Closed-walk bounds for the Kitaev model on a partly bond-decorated star lattice, K = (3, 2)

Spins 1/2, with their three Pauli matrices Γ, sit on the infinite star lattice with an extra site on each bond of one kind. Its 2D cell has nine sites (A1 to A6, B1 to B3), and B1(1,0) is B1 shifted by (1,0) cells. Each cell's twelve bonds form two symmetry classes:
class 1, K₁ = 3: A1–A2, A1–A3, A2–A3, A4–A5, A4–A6, A5–A6 (original bonds, making triangles)
class 2, K₂ = 2: A1–B3, A2–B2, A3–B1, A4–B2, A5–B1(1,0), A6–B3(0,1) (making three-site paths)
A site uses a different Γ for each of its bonds in H = Σ K ΓᵢΓⱼ. Bound the ground-state energy per site, e, without assuming a flux sector.

Bounds are rounded outwards (lower ones down, upper ones up). Gaps come from the printed bounds.

Kitaev's mapping turns H into free Majorana fermions with conserved bond signs uᵢⱼ = −uⱼᵢ = ±1. For the best signs, e = −⟨|ε|⟩/2, averaged over the eigenvalues ε of Mᵢⱼ = iKuᵢⱼ. Row sums show |ε| ≤ 8. The moments μₙ = ⟨εⁿ⟩ count closed walks, and odd loops cancel against their reverses. Let w₁, w₂, w₃, w₄ be the mean product of iu around these loops, from −1 (π flux) to 1:
w₁: A1–A2–B2–A4–A5–B1(1,0)–A3(1,0)–A1(1,0)–B3(1,0)–A6(1,−1)–A4(1,−1)–B2(1,−1)–A2(1,−1)–A3(1,−1)–B1(1,−1)–A5(0,−1)–A6(0,−1)–B3, one 18-site loop a cell
w₂: A1–A3–A2–B2–A4–A5–B1(1,0)–A3(1,0)–A2(1,0)–A1(1,0)–B3(1,0)–A6(1,−1)–A4(1,−1)–B2(1,−1)–A2(1,−1)–A3(1,−1)–B1(1,−1)–A5(0,−1)–A6(0,−1)–B3, six 20-site loops a cell
w₃: A1–A3–A2–B2–A4–A6–A5–B1(1,0)–A3(1,0)–A1(1,0)–B3(1,0)–A6(1,−1)–A4(1,−1)–B2(1,−1)–A2(1,−1)–A3(1,−1)–B1(1,−1)–A5(0,−1)–A6(0,−1)–B3, six 20-site loops a cell
w₄: A1–A2–B2–A4–A5–B1(1,0)–A3(1,0)–A2(1,0)–A1(1,0)–B3(1,0)–A6(1,−1)–A4(1,−1)–B2(1,−1)–A2(1,−1)–A3(1,−1)–B1(1,−1)–A5(0,−1)–A4(0,−1)–A6(0,−1)–B3, three 20-site loops a cell
With ΣK² = 22 at A1 and 8 at B1,
  μ₂ = 52/3
  μ₄ = 1676/3
  μ₆ = 59236/3
  μ₈ = 2144108/3
  μ₁₀ = 78613252/3
  μ₁₂ = 2911925324/3
  μ₁₄ = 108826688932/3
  μ₁₆ = 4099375534124/3
  μ₁₈ = 155500709328196/3 + 11943936w₁
  μ₂₀ = 5935048445659916/3 + 2786918400w₁ + 716636160w₂ + 716636160w₃ + 358318080w₄

Cauchy–Schwarz gives e ≥ −√μ₂/2 ≥ −2.0817. An even polynomial that touches t = |ε| from above at 2 and 6 uses more:
  10944 + 3760t² − 92t⁴ + t⁶ − 12288t = (t − 2)²(t − 6)²(76 + 16t + t²) ≥ 0.
Averaging gives 12288⟨|ε|⟩ ≤ 133396/3 for any flux. So e ≥ −33349/18432 > −1.8093.

For a trial sector, take u = 1 along each bond as listed, but −1 on A5–B1(1,0), repeated by (1,0) and (1,−2). Then w₁ = 1, w₂ = −1, w₃ = −1 and w₄ = −1, and this sector has μ₄ = 1676/3 and μ₆ = 59236/3. Hölder's inequality gives e ≤ −√(μ₂³/μ₄)/2 ≤ −1.5265, and polynomials under |ε| of degree 8, 12, 16, 20 and 60 give −1.6671, −1.7203, −1.7295, −1.7442 and −1.7640. An uncertified band sum is −1.7640.

Any even polynomial above |ε| on [0, 8] bounds e from below once every loop is given its worst flux. A linear program picks one of each degree, and Sturm's theorem checks it. The last two columns describe the uncertified optimum.
degree | loop types | e ≥ | relative gap to −1.7640 | touches at t | w₁, w₂, w₃, w₄
2 | 0 | −2.0817 | 18% | 4.2 | –
4 | 0 | −1.9596 | 11% | 3.4, 8.0 | –
6 | 0 | −1.8077 | 2.5% | 1.8, 6.0 | –
8 | 0 | −1.8001 | 2.0% | 1.7, 5.9, 8.0 | –
10 | 0 | −1.7886 | 1.4% | 1.6, 4.8, 6.1 | –
12 | 0 | −1.7857 | 1.2% | 1.5, 4.3, 6.1, 8.0 | –
14 | 0 | −1.7711 | 0.40% | 1.0, 2.5, 5.6, 6.3 | –
16 | 0 | −1.7694 | 0.31% | 1.0, 2.5, 5.6, 6.2, 8.0 | –
18 | 1 | −1.7671 | 0.18% | 0.9, 2.4, 5.2, 5.8, 6.3 | 1
20 | 4 | −1.7668 | 0.16% | 0.9, 2.4, 5.0, 5.7, 6.3, 8.0 | 1, −1, −1, −1

The best lower bound is the table's entry for degree 20, from a separate polynomial that isn't printed. So −1.7668 ≤ e ≤ −1.7640. The 0.0028 between the bounds is too wide for this energy argument to fix the sign of w₁, w₂ or w₃. Only w₁, w₂ and w₃ were tested in this way.